A wire network of five cells at flux 1/12 per square

· 1 1 · ·
2 1 1 3 3
· 4 4 · ·
4 4 5 · ·
4 4 · · ·

Equal digits mark the unit squares of one cell, and thin wires follow the cells' outlines. With f = 1/12 flux quanta per square, bound the lowest eigenvalue λ of (−i d/ds − a)², where a is the vector potential along a wire and junctions are Kirchhoff. In a superconductor, λ sets the Little–Parks shift of Tc.

Bounds are rounded outwards (lower ones down, upper ones up). Percentages come from the printed bounds.

From the picture's lower left corner, the junctions are at A(1, 4), B(3, 4), C(1, 3), D(3, 3), E(3, 2), F(2, 1). A ring of length P whose flux is δ from an integer costs at least (2πδ/P)². Share out each wire's kinetic energy among rings:

cells enclosed | wires | P | flux | level | share | share×level ≥
2 | AC AC′ | 4 | 1/12 | π²/576 | 4/5 | 0.0137
3 | BD BD′ | 6 | 1/6 | π²/324 | 1/2 | 0.0152
4 | CD CF DE EF′ | 12 | 1/2 | π²/144 | 3/10 | 0.0205
5 | EF EF′ | 4 | 1/12 | π²/576 | 7/10 | 0.0119
1, 2 | AB AC′ BD CD | 10 | 5/12 | π²/144 | 1/5 | 0.0137
1, 3 | AB AC BD′ CD | 12 | 1/2 | π²/144 | 1/5 | 0.0137
4, 5 | CD CF DE EF | 12 | 7/12 | 25π²/5184 | 3/10 | 0.0142

No wire's shares may exceed 1 in all, and each wire collects share×level from every ring through it. The phase θ is for later.

wire | cells beside it | ℓ | θ = 2πf∫x dy | share used | cost per probability
AB | 1 | 4 | −π/3 | 2/5 | 0.0137 + 0.0137 = 0.0274
AC | 1, 2 | 1 | −π/6 | 1 | 0.0137 + 0.0137 = 0.0274
AC′ | 2 | 3 | 0 | 1 | 0.0137 + 0.0137 = 0.0274
BD | 1, 3 | 1 | −π/2 | 7/10 | 0.0152 + 0.0137 = 0.0289
BD′ | 3 | 5 | −5π/6 | 7/10 | 0.0152 + 0.0137 = 0.0289
CD | 1, 4 | 2 | 0 | 1 | 0.0205 + 0.0137 + 0.0137 + 0.0142 = 0.0621
CF | 4 | 7 | π/6 | 3/5 | 0.0205 + 0.0142 = 0.0347
DE | 4 | 1 | −π/2 | 3/5 | 0.0205 + 0.0142 = 0.0347
EF | 5 | 2 | −π/2 | 1 | 0.0119 + 0.0142 = 0.0261
EF′ | 4, 5 | 2 | −π/3 | 1 | 0.0205 + 0.0119 = 0.0324

The cheapest wire bounds the whole, so λ ≥ 0.0261, set by EF. From above, London's trial state has constant modulus. If its phase winds (0, 0, 0, 1, 0) times around the cells, its loop currents 2πj obey Kirchhoff's equations, with lengths as resistances and winding − flux as the source:

8j₁ − j₂ − j₃ − 2j₄ = −1/3
−j₁ + 4j₂ = −1/12
−j₁ + 6j₃ = −1/6
−2j₁ + 12j₄ − 2j₅ = 1 − 1/2
−2j₄ + 4j₅ = −1/12

Thus j ≈ (−0.0414, −0.0312, −0.0347, 0.0341, −0.0038), and Σj×(right side) ≈ 0.03955. Times 4π², over the total length 28, this gives λ ≤ 0.05577. The windings (0, 0, 0, 0, 0) give the next-lowest value, 0.09411.

Solving on each wire gives an exact count. The levels below k² number Σ⌊kℓ/π⌋ plus the negative pivots of the Hermitian matrix with diagonal Σ cot kℓ and off-diagonals −Σexp(iθ)/sin kℓ.

Here every kℓ is below π, so only the pivots count.

k | pivots, A to F | count
0.2275 | 6.33, 5.31, 1.88, 4.91, 4.40, 0.0023 | 0
0.2276 | 6.32, 5.30, 1.88, 4.90, 4.40, −0.0012 | 1

The count gives 0.051756 ≤ λ ≤ 0.051802. The rings reach 50% of that upper bound, and London's exceeds it by 7.7%.

The three methods at this and other fields:

flux f | rings' bound, best shares | λ | London's bound | windings
1/20 | 0.0174 | 0.0325 to 0.0326 | 0.0339 | (0, 0, 0, 0, 0)
1/12 | 0.0277 | 0.051756 to 0.051802 | 0.0558 | (0, 0, 0, 1, 0)
1/10 | 0.0246 | 0.0528 to 0.0529 | 0.0626 | (0, 0, 0, 1, 0)
1/5 | 0.0259 | 0.0640 to 0.0641 | 0.0775 | (1, 0, 0, 1, 0)
3/10 | 0.0177 | 0.0837 to 0.0838 | 0.110 | (1, 0, 1, 2, 0)
2/5 | 0.0354 | 0.114 to 0.115 | 0.175 | (2, 0, 1, 3, 0)
1/2 | 0.0281 | 0.0738 to 0.0739 | 0.186 | (2, 0, 1, 3, 1)